Temple and Schur bounds for Cu₄ as a centred triangle

All 4 sites are Cu²⁺ (s = 1/2). H = Σ J Sᵢ·Sⱼ over 6 bonds (model values, cm⁻¹):
J = 22 on 1–2
J = 20 on 1–3, 1–4
J = −10 on 2–3, 2–4, 3–4
Bound E(S), the lowest energy of total spin S, and find the ground state's spin.

Bounds are rounded outwards (lower ones down, upper ones up), and the squared elements w and the terms of Schur's sum are rounded up. Errors and differences come from the printed numbers.

With S(…) summing spins, H is H₀ = −10 S₂·S₄ − 10 S(2,4)·S₃ + 20 S₁·S(2,3,4) plus V = 2 S₁·S₂. If S(2,4) and S(2,3,4) have spins a and b, H₀ has Kambe's levels ε = −15 b(b+1) + 10 S(S+1) + 3.75. Also 2 S₁·S₂ ≥ −2×(1/2)×(1/2 + 1) = −1.5.

By Weyl, a sector's nth level is at least its nth ε − 1.5; ρ is this bound for n = 2. Its first Kambe state has ⟨H⟩ = η ≥ E, where each bond of V adds J × projection factors × the dot product of the groups it joins. V's squared elements w to other states follow from 6j symbols, and only nonzero ones are listed. Temple gives E ≥ η − Σw/(ρ − η) if η < ρ. The Schur complement gives E ≥ L if L < ρ and Σ w/(ε − 1.5 − L) ≤ η − L.

S = 1, 3 multiplets: (a, b) = (1, 3/2) at ε = −32.5, (0, 1/2) at 12.5, (1, 1/2) at 12.5.
  η = −32.5 + 2×(1/3)×(−5/4) = −100/3, between −33.333334 and −33.333333, and ρ = 11.
  To (0, 1/2) at 12.5: w = 2²×1/6 < 0.66667
  To (1, 1/2) at 12.5: w = 2²×1/18 < 0.22223
  Temple: E ≥ −33.333334 − 0.8889/44.333333 ≥ −33.35339.
  Schur: L = −33.35338 works, as 0.66667/44.35338 + 0.22223/44.35338 ≤ 0.015031 + 0.005011 = 0.020042 ≤ 0.020046.

S = 0, 2 multiplets: (a, b) = (0, 1/2) at ε = −7.5, (1, 1/2) at −7.5.
  η = −7.5 + 0 = −7.5. The lowest ε is degenerate, so Weyl's E ≥ −9 stands.

Diagonalization certifies −33.35279 ≤ E(1) ≤ −33.35278. Errors from that upper end, relative to η − E ≈ −33.333333 + 33.35278 = 0.019447, with Schur and Ritz keeping the lowest Kambe states exactly:
  Weyl: ≥ −34 (3328%)
  Temple: ≥ −33.35339 (3.1%)
  1 state: ≥ −33.35338 (3.1%), ≤ −33.333333 (100%)

For other spins Weyl gives E(2) ≥ 6 from (1, 3/2). So S = 1 is lowest, by between −9 + 33.35278 = 24.35278 and −7.5 + 33.35279 = 25.85279 cm⁻¹.